Exactly solvable pieces for the spin-3/2 Heisenberg model on the line graph of the ruby lattice, J = (1/4, 3/4, 1, 1)

Spins 3/2 sit on the infinite line graph of the ruby lattice (a site on each of its bonds, with two sites joined if those bonds meet). Its 2D cell has twelve sites (A1 to A6, B1 to B6), and B5(−1,0) is B5 shifted by (−1,0) cells. Each cell's 36 bonds form four symmetry classes:
class 1, J₁ = 1/4: A1–B1, A1–B2, A2–B5(−1,0), A2–B6, A3–B1, A3–B2, A4–B3, A4–B4(0,1), A5–B3(0,−1), A5–B4, A6–B5, A6–B6(1,0) (making squares)
class 2, J₂ = 3/4: A1–B3, A1–B6, A2–B1, A2–B3(−1,0), A3–B4, A3–B5, A4–B2, A4–B6(0,1), A5–B1, A5–B5(0,−1), A6–B2, A6–B4(1,0) (making dodecagons)
class 3, J₃ = 1: A1–A2, A1–A4, A2–A5(−1,1), A3–A5, A3–A6, A4–A6(−1,1) (making hexagons)
class 4, J₄ = 1: B1–B4, B1–B6, B2–B3, B2–B5, B3–B5, B4–B6 (making triangles)
H = Σ J Sᵢ·Sⱼ counts each bond once, with ħ = 1. Bound the ground-state energy per site, e.

Decimal bounds are rounded outwards (lower ones down, upper ones up). Gaps and percentages come from the printed numbers.

Let cₖ be the mean of ⟨S·S⟩ over class k. The classes have 1, 1, 1/2 and 1/2 bonds per site, so e = (1/4)c₁ + (3/4)c₂ + (1/2)c₃ + (1/2)c₄. An operator inequality on a small piece, averaged over its symmetry copies, constrains c₁, c₂, c₃ and c₄ in any state. Minimizing e under such constraints gives a lower bound. A piece's sites are numbered as listed, and a sum of spins shares its letter with its quantum number.

Single bonds allow −15/4 ≤ c₁, c₂, c₃, c₄ ≤ 9/4, so e ≥ −15/2, with the optimum c = (−15/4, −15/4, −15/4, −15/4).

Stars.
(a) On the four-arm star {A1, A2, A4, B3, B6}, K = S₂+S₃+S₄+S₅ and T = S₁+K give S₁·K = (1/2)T(T+1) − (1/2)K(K+1) − 15/8, with minimum −21/2 at (K, T) = (6, 9/2) (next −9 at (5, 7/2), then −15/2 at (4, 5/2)). Its bonds 1–4, 1–5 (class 2) and 1–2, 1–3 (class 3) give 2c₂ + 2c₃ ≥ −21/2, which the last optimum's −15 violates.
(b) The four-arm star {B1, A1, A3, B4, B6} has the levels of (a). Its bonds 1–2, 1–3 (class 1) and 1–4, 1–5 (class 4) give 2c₁ + 2c₄ ≥ −21/2, which the last optimum's −15 violates.
(c) The four-arm star {B1, A2, A5, B4, B6} has the levels of (a). Its bonds 1–2, 1–3 (class 2) and 1–4, 1–5 (class 4) give 2c₂ + 2c₄ ≥ −21/2, which the last optimum's −15 violates.
By (a), (b) and (c), e = (1/4)(2c₂ + 2c₃) + (1/8)(2c₁ + 2c₄) + (1/8)(2c₂ + 2c₄) ≥ −21/8 − 21/16 − 21/16 = −21/4, now at c = (−9/4, −9/4, −3, −3).

Simplices.
(d) On the triangle {B1, B4, B6}, T = S₁+S₂+S₃ gives S₁·S₂ + S₁·S₃ + S₂·S₃ = (1/2)T(T+1) − 45/8, with minimum −21/4 at T = 1/2 (next −15/4 at 3/2, then −5/4 at 5/2). Its three bonds of class 4 give 3c₄ ≥ −21/4, which the last optimum's −9 violates.
(e) On the tetrahedron {A1, A2, B1, B6}, T = S₁+S₂+S₃+S₄ gives S₁·S₂ + S₁·S₃ + S₁·S₄ + S₂·S₃ + S₂·S₄ + S₃·S₄ = (1/2)T(T+1) − 15/2, with minimum −15/2 at T = 0 (next −13/2 at 1, then −9/2 at 2). Its bonds 1–3, 2–4 (class 1), 1–4, 2–3 (class 2), 1–2 (class 3) and 3–4 (class 4) give 2c₁ + 2c₂ + c₃ + c₄ ≥ −15/2, which the last optimum's −15 violates.
The new optimum also rests on a piece of an earlier kind.
(f) On the two-arm star {A1, B3, B6}, K = S₂+S₃ and T = S₁+K give S₁·K = (1/2)T(T+1) − (1/2)K(K+1) − 15/8, with minimum −6 at (K, T) = (3, 3/2) (next −9/2 at (2, 1/2), then −7/2 at (3, 5/2)). Its two bonds of class 2 give 2c₂ ≥ −6, which the last optimum's −9/2 satisfies.
By (f), (a), (d) and (e), e = (1/16)(2c₂) + (3/16)(2c₂ + 2c₃) + (1/8)(3c₄) + (1/8)(2c₁ + 2c₂ + c₃ + c₄) ≥ −3/8 − 63/32 − 21/32 − 15/16 = −63/16, now at c = (5/4, −3, −9/4, −7/4).

Complete multipartite pieces gain nothing, as c = (5/4, −3, −9/4, −7/4) still satisfies all 6 inequalities kept for these pieces, which aren't listed here.

Pieces with weighted inner bonds.
(g) On the bow tie {A1, A2, B6, A4, B3}, K = S₂+S₃, L = S₄+S₅, M = K+L and T = S₁+M give 2S₁·M + S₄·S₅ + S₂·S₃ = T(T+1) − M(M+1) + (1/2)L(L+1) + (1/2)K(K+1) − 45/4, with minimum −33/2 at (K, L, M, T) = (2, 2, 4, 5/2), (2, 3, 5, 7/2) and (3, 3, 6, 9/2) (next −31/2 at (1, 2, 3, 3/2) and (1, 3, 4, 5/2)), up to swapping like groups of sites. Its bonds 2–3, 4–5 (class 1), 1–3, 1–5 (class 2) and 1–2, 1–4 (class 3), counted with their weights, give 2c₁ + 4c₂ + 4c₃ ≥ −33/2, which the last optimum's −37/2 violates.
(h) On the 5-site piece {B1, A2, A5, B4, B6}, K = S₄+S₅, L = S₂+S₃+K and T = S₁+L give 4S₁·L + 3S₄·S₅ = 2T(T+1) − 2L(L+1) + (3/2)K(K+1) − 75/4, with minimum −153/4 at (K, L, T) = (1, 4, 5/2) and (2, 5, 7/2) (next −141/4 at (0, 3, 3/2) and (3, 6, 9/2)). Its bonds 1–2, 1–3 (class 2) and 1–4, 1–5, 4–5 (class 4), counted with their weights, give 8c₂ + 11c₄ ≥ −153/4, which the last optimum's −173/4 violates.
By (d), (g) and (h), e = (5/96)(3c₄) + (1/8)(2c₁ + 4c₂ + 4c₃) + (1/32)(8c₂ + 11c₄) ≥ −35/128 − 33/16 − 153/128 = −113/32, now at c = (4/3, −19/8, −29/12, −7/4).

Trial states give upper bounds.
Point the spins in a plane, with A1 at 0°, A2 at 150°, A3 at 270°, A4 at 150°, A5 at 120°, A6 at 120°, B1 at 315°, B2 at 315°, B3 at 195°, B4 at 75°, B5 at 75°, B6 at 195°, and turn them by 240° and 120° per cell along the two axes. Then c₁ = (9/4)cos 45°, c₂ = (9/4)cos 165°, c₃ = (9/4)cos 150° and c₄ = (9/4)cos 120°, so e ≤ −2.7690.
Put A3, A4, A6, B1, B3 and B6 down and A1, A2, A5, B2, B4 and B5 up, reversing with each step along the second axis. Then 4 of 12, 12 of 12, 4 of 6 and 4 of 6 bonds are antiparallel, so c = (3/4, −9/4, −3/4, −3/4) and e ≤ −9/4 = −2.25.
On each antiparallel bond of class 2, 3 or 4, with i up and j down, now apply exp(−2iθ SˣᵢSʸⱼ), and write s = sin θ, u = cos θ. These gates commute, and a partner of spin S shortens a site's mean spin by u^(2S). Summing 2S over a site's partners gives m = 9 (A1, A2, A3, A6, B1, B2, B5, B6) and 12 (A4, A5, B3, B4). With g = uᵐ⁻¹, a gated bond's ⟨S·S⟩ is multiplied by gᵢgⱼ + s(gᵢ + gⱼ), and any other's by u^(2S) for each partner that its ends don't share:
  c₁ = (3/4)u⁶ + (3/4)u¹² − (3/4)u¹⁸
  c₂ = −(3/4)u¹⁶ − (3/2)u¹⁹ − 3su⁸ − (3/2)su¹¹
  c₃ = (3/4)u¹⁸ − (3/2)u¹⁹ − (3/2)su⁸ − (3/2)su¹¹
  c₄ = (3/4)u¹² − (3/2)u¹⁹ − (3/2)su⁸ − (3/2)su¹¹
At s = 0.12, c ≈ (0.74734, −2.48065, −0.98475, −0.95548) and e ≤ −2.6437.

Each row keeps the pieces above it, except in the last column. Gaps run from the exact fractions above to the −2.7690 of the coplanar state, relative to its magnitude.
pieces added | inequalities kept for these pieces (the strongest for each left side) | e ≥ | gap | e ≥ from these and single bonds
single bonds | 8 | −7.5000 | 171% | −7.5000
stars | 27 | −5.2500 | 90% | −5.2500
simplices | 4 | −3.9375 | 42% | −4.6250
complete multipartite pieces | 6 | −3.9375 | 42% | −6.0000
pieces with weighted inner bonds | 539 | −3.5313 | 28% | −3.5455
The last column also rests on:
  2c₂ + c₃ + c₄ ≥ −12, from equal weights on the square {A1, B1, A2, B6} (opposite corners first)
  2c₁ + c₃ + c₄ ≥ −12, from equal weights on the square {A1, B3, A4, B2} (opposite corners first)
  4c₂ + 11c₄ ≥ −117/4, from weights 4 (1–2, 1–3, 1–4) and 3 (3–4) on the tailed triangle {B1, A2, B4, B6}
  for simplices, e = (1/2)(−c₁) + (1/8)c₃ + (1/24)(3c₄) + (3/8)(2c₁ + 2c₂ + c₃ + c₄) ≥ −9/8 − 15/32 − 7/32 − 45/16 = −37/8
  for complete multipartite pieces, e = (3/8)(2c₂ + c₃ + c₄) + (1/8)(2c₁ + c₃ + c₄) ≥ −9/2 − 3/2 = −6
  for pieces with weighted inner bonds, e = (5/176)(4c₂ + 11c₄) + (1/8)(2c₁ + 4c₂ + 4c₃) + (3/176)(8c₂ + 11c₄) ≥ −585/704 − 33/16 − 459/704 = −39/11
Of the inequalities kept in all rows together, 565 aren't printed above, as no bound in the table needs them.

So −3.5313 ≤ e ≤ −2.7690. The coplanar state, with c ≈ (1.5910, −2.1733, −1.9486, −1.125), leaves slack 1.8750 in (d), 3.1944 in (g) and 8.4886 in (h). Multiplied by 5/96, 1/8 and 1/32, that is 13%, 52% and 35% of the gap of 0.7623. With e ≤ −2.7690, single bonds and the lettered inequalities force c₁ ≥ −1.462; −3.000 ≤ c₂ ≤ 0.462; c₃ ≤ 0.412; −1.750 ≤ c₄ ≤ 0.087.

Varying J₄ alone needs no new inequality. The bound is then a broken line:
J₄ | optimal c | e ≥
0 to 11/16 | (639/484, −3, −216/121, −57/44) | −45/16 − (57/88)J₄
11/16 to 2 | (4/3, −19/8, −29/12, −7/4) | −85/32 − (7/8)J₄